The magnetization curve of the spin-(1, ½) Heisenberg ladder with unequal diagonals

Each cell n ∈ ℤ has spins aₙ and bₙ of lengths 1 and ½ (ħ = 1), and

H = H₀ − h Sᶻ_total, with H₀ = Σₙ [aₙ·aₙ₊₁ + bₙ·bₙ₊₁ − 0.5 aₙ·bₙ + 0.5 aₙ·bₙ₊₁ + 0.25 bₙ·aₙ₊₁].

Bound M, the ground state's Sᶻ per cell, for h ≥ 0.

Bounds on energies, M and h are rounded outwards (lower ones down, upper ones up). Widths come from the printed bounds.

Let e(h) be the ground-state energy per cell. At h = 3.2, the translates of

K = 0.56 a₁·a₂ + 0.44 a₂·a₃ + b₁·b₂ + 0.46 a₁·b₁ − 0.96 a₂·b₂ + 0.5 a₁·b₂ + 0.22 b₁·a₂ + 0.03 b₂·a₃ − 1.16 aᶻ₁ − 1.42 aᶻ₂ − 0.62 aᶻ₃ − 1.1 bᶻ₁ − 2.1 bᶻ₂

add up to H. The lowest sectors of K begin at −3.756 for total Sᶻ = 1 (22 states), −3.9364 for 2 (13), −3.908 for 3 (5) and −3.425 for 4 (1). So e(3.2) ≥ −3.937.

Below, L ≤ e comes in the same way from clusters of up to nine spins, with optimized weights. These are separate certificates, which are not printed, and L(3.2) = −3.836 improves on the bound from K. A matrix-product state with ⟨H₀⟩ ≤ ε and magnetization m (both rounded safely) gives e ≤ U = ε − hm, rounded up. Reversing all spins shows that M ≥ 0 for h > 0. A ground state at h is a trial state at h′, so (h′ − h)M ≤ U(h) − L(h′), and the best h′ on each side gives the last column. A cluster certificate proves M = 1.5 for h > 4.476.

h | ε | m | U | L | proved M
0 | −2.3402 | 0 | −2.3402 | −2.425 | within ±0.20
0.4 | −2.3232 | 0.0742 | −2.3528 | −2.441 | 0 to 0.29
0.8 | −2.2546 | 0.1876 | −2.4046 | −2.494 | 0 to 0.41
1.2 | −2.1308 | 0.3112 | −2.5042 | −2.584 | 0.07 to 0.52
1.6 | −1.9493 | 0.4407 | −2.6544 | −2.731 | 0.20 to 0.66
2 | −1.7069 | 0.5753 | −2.8575 | −2.92 | 0.34 to 0.78
2.4 | −1.4027 | 0.7135 | −3.1151 | −3.175 | 0.48 to 0.91
2.8 | −1.04 | 0.853 | −3.4284 | −3.481 | 0.63 to 1.02
3.2 | −0.6244 | 0.9916 | −3.7975 | −3.836 | 0.79 to 1.16
3.6 | −0.1649 | 1.1268 | −4.2213 | −4.26 | 0.96 to 1.26
4 | 0.3281 | 1.2565 | −4.6979 | −4.723 | 1.09 to 1.36
4.4 | 0.9865 | 1.4126 | −5.2289 | −5.241 | 1.26 to 1.491
4.8 | 1.375 | 1.5 | −5.825 | −5.825 | 1.5

The trial magnetization rises at every step of this grid until it saturates.

At h = 2.4, the rows 2 and 3.2 give (−2.92 + 3.1151)/0.4 ≤ M ≤ (−3.1151 + 3.836)/0.8. That interval depends on the cluster (a run of sites in the order a₁, b₁, a₂, …) as follows. The row a₁…a₃ beats the −3.937 of K on the same cluster, because K has simple weights in place of the optimal ones.

best of up to three clusters of each length, by the sum of both L | L(2) | L(3.2) | M(2.4) | width, as a part of saturation | time
a₁…b₂ | −3.311 | −4.063 | 0 to 1.19 | 79% | 0.06 s
a₁…a₃ | −3.099 | −3.922 | 0.04 to 1.01 | 65% | 0.09 s
a₁…b₃ | −3.024 | −3.901 | 0.22 to 0.99 | 51% | 0.1 s
a₁…a₄ | −2.962 | −3.875 | 0.38 to 0.95 | 38% | 0.6 s
a₁…b₄ | −2.942 | −3.862 | 0.43 to 0.94 | 34% | 1 s
first table (up to 9 spins) | −2.92 | −3.836 | 0.48 to 0.91 | 29% | 5 s

The rounded table can't prove an exactly flat plateau, but it limits how wide one can be. A state of magnetization M has ⟨H₀⟩ ≥ L + hM for every row of the first table. To be a ground state it must lie at or below every trial energy, which is possible only between the fields listed here for chosen values of M.

M | ⟨H₀⟩ ≥ | lowest h | highest h
0 | −2.425 | 0 | (−2.2546 + 2.425)/0.1876 ≤ 0.91
1/2 | −1.92 | (−1.92 + 2.1308)/(0.5 − 0.3112) ≥ 1.11 | (−1.4027 + 1.92)/(0.7135 − 0.5) ≤ 2.43
1 | −0.636 | (−0.636 + 1.04)/(1 − 0.853) ≥ 2.74 | (−0.1649 + 0.636)/(1.1268 − 1) ≤ 3.72